Is there a gap in a chain of 3 species with biased exchange?

Each site of an infinite chain has the states |0⟩, |1⟩, |2⟩, and H = Σhᵢ, where hᵢ acts on 2 consecutive sites as P₁ + P₂ + P₃ + P₄, with orthogonal projectors on
P₁: |01⟩ − 4|10⟩
P₂: |02⟩ − 4|20⟩
P₃: |12⟩ − 3|21⟩
P₄: the span of |11⟩, |22⟩
Bound Δ, the infimum of the positive spectrum over all finite defects and domain walls between zero-energy states.

All bounds are rounded outwards (lower ones down, upper ones up). The percentage width comes from the printed bounds, as does the percentage after “at least”, which is rounded down.

The moves conserve the counts N(1) and N(2). Up to period 3, the repeating pattern on which no term acts is 0.

Upper bounds. H maps a finite defect in such patterns only to other shapes and positions of it, and any positive level among these is at least Δ (z is the Bloch phase per step, tried at ±1). A search of hundreds of defects for low levels gave this example:
- …000 1 000… only hops, in steps of 1. On it 17H = 17 − 4z − 4z⁻¹. At z = 1 this is 9/17.

On 3 sites, h₁+h₂ splits the strings on which it acts into connected classes:
001 010 100 (and 1 more with this spectrum): [[1,−4,0], [−4,17,−4], [0,−4,16]]/17, eigenvalues 0, 13/17, 21/17
011 101 110 (and 1 more with this spectrum): [[18,−4,0], [−4,17,−4], [0,−4,33]]/17, eigenvalues 13/17, 21/17, 2
012 021 102 120 201 210: [[27,−51,−40,0,0,0], [−51,163,0,0,−40,0], [−40,0,170,−40,0,0], [0,0,−40,177,0,−51], [0,−40,0,0,170,−40], [0,0,0,−51,−40,313]]/170, eigenvalues 0, 13/17 (×2), 21/17 (×2), 2
111 (and 1 more with this spectrum): 2
112 121 211 (and 1 more with this spectrum): [[11,−3,0], [−3,10,−3], [0,−3,19]]/10, eigenvalues 7/10, 13/10, 2

A short certificate, checked exactly, is M = {h₁,h₂} + ΣᵢΣ_P aᵢ(P) Pᵢ ≥ 0, where h = ΣP:
projector | a₁, a₂ | 1 − Σa
P₁, P₂ | 1/3, 4/15 | 2/5
P₃, P₄ | 3/10, 3/10 | 2/5
The anticommutators have total weight 1 at distance 1, as in H², and farther terms commute and have products ≥ 0. So the translates of M add up to at most H² − (2/5)H, and Δ ≥ 2/5. On each class of connected states on which a term acts, M is
001 010 100 (and 1 more with this spectrum): [[68,−332,240], [−332,1653,−1300], [240,−1300,1360]]/4335, eigenvalues 0, 0.0478, 0.663
011 101 110 (and 1 more with this spectrum): [[3791,−2840,480], [−2840,3816,−4504], [480,−4504,21097]]/8670, eigenvalues 0.0610, 0.681, 2.57
012 021 102 120 201 210: eigenvalues 0, 0.0478, 0.0610, 0.663, 0.681, …
111 (and 1 more with this spectrum): 13/5
112 121 211 (and 1 more with this spectrum): [[53,−42,9], [−42,48,−66], [9,−66,237]]/100, eigenvalues 0, 39/50, 13/5

Lower bounds. Let εₘ be the least nonzero level of m consecutive terms with open ends. Terms more than 1 apart commute, so their products are ≥ 0, and ‖h‖ ≤ 1. Squaring the block and adding its translates, as Knabe did, then gives Δ ≥ (mεₘ − 1)/(m − 1). Gosset and Mozgunov's weights j(m + 1 − j) on the terms give (28/27)(ε₆ − 3/28) at m = 6. More flexibly, a semidefinite program makes Σᵢⱼhᵢhⱼ/(m − |i − j|) − γΣhᵢ/m + Y⊗1 − 1⊗Y ≥ 0 on the block, where Y acts on the excited states of m − 1 terms, within each class of strings that they connect. Over all translates Y cancels and only distant products are missing, so H² ≥ γH and Δ ≥ γ.
m | largest matrix | εₘ ≥ | in the class of | Knabe | Gosset–Mozgunov | unknowns in Y | γ | seconds
2 | 6 | 7/10 | 112 | 2/5 | 2/5 | 5 | 0.513 | 0.04
3 | 12 | 0.6216 | 0112 | 0.4324 | 0.446 | 47 | 0.529411 | 0.09
4 | 30 | 0.5880 | 00112 | 0.450 | 0.461 | – | not run | 0.02
5 | 90 | 0.5705 | 000112 | 0.463 | 0.467 | – | not run | 0.05
6 | 210 | 0.5601 | 0000112 | 0.472 | 0.469 | – | not run | 0.2

What mattered at m = 3. Each version of that inequality is limited by a worst block state (uncertified), whose products at distance 0, 1, … add up to about the best γ, in units of its energy. With Y = 0 it has 19, 50, 31% of its energy on successive terms (averaged over degenerate states), whereas Y forces equal shares.
version | % of its energy in the leading parts of h | products by distance | γ
Y = 0 | P₄: 44, P₃: 36, P₂: 11, P₁: 9 | 1.000, −0.568, 0.0002 | 0.4326
no products beyond distance 1 | P₁: 51, P₂: 49 | 1.000, −0.471 | 0.529411
full | P₁: 51, P₂: 49 | 1.000, −0.471, ≈0 | 0.529411

So 0.529411 ≤ Δ ≤ 9/17, a width of under 0.001% of the upper bound. The level ε₆ exceeds Δ by at least 5.7%.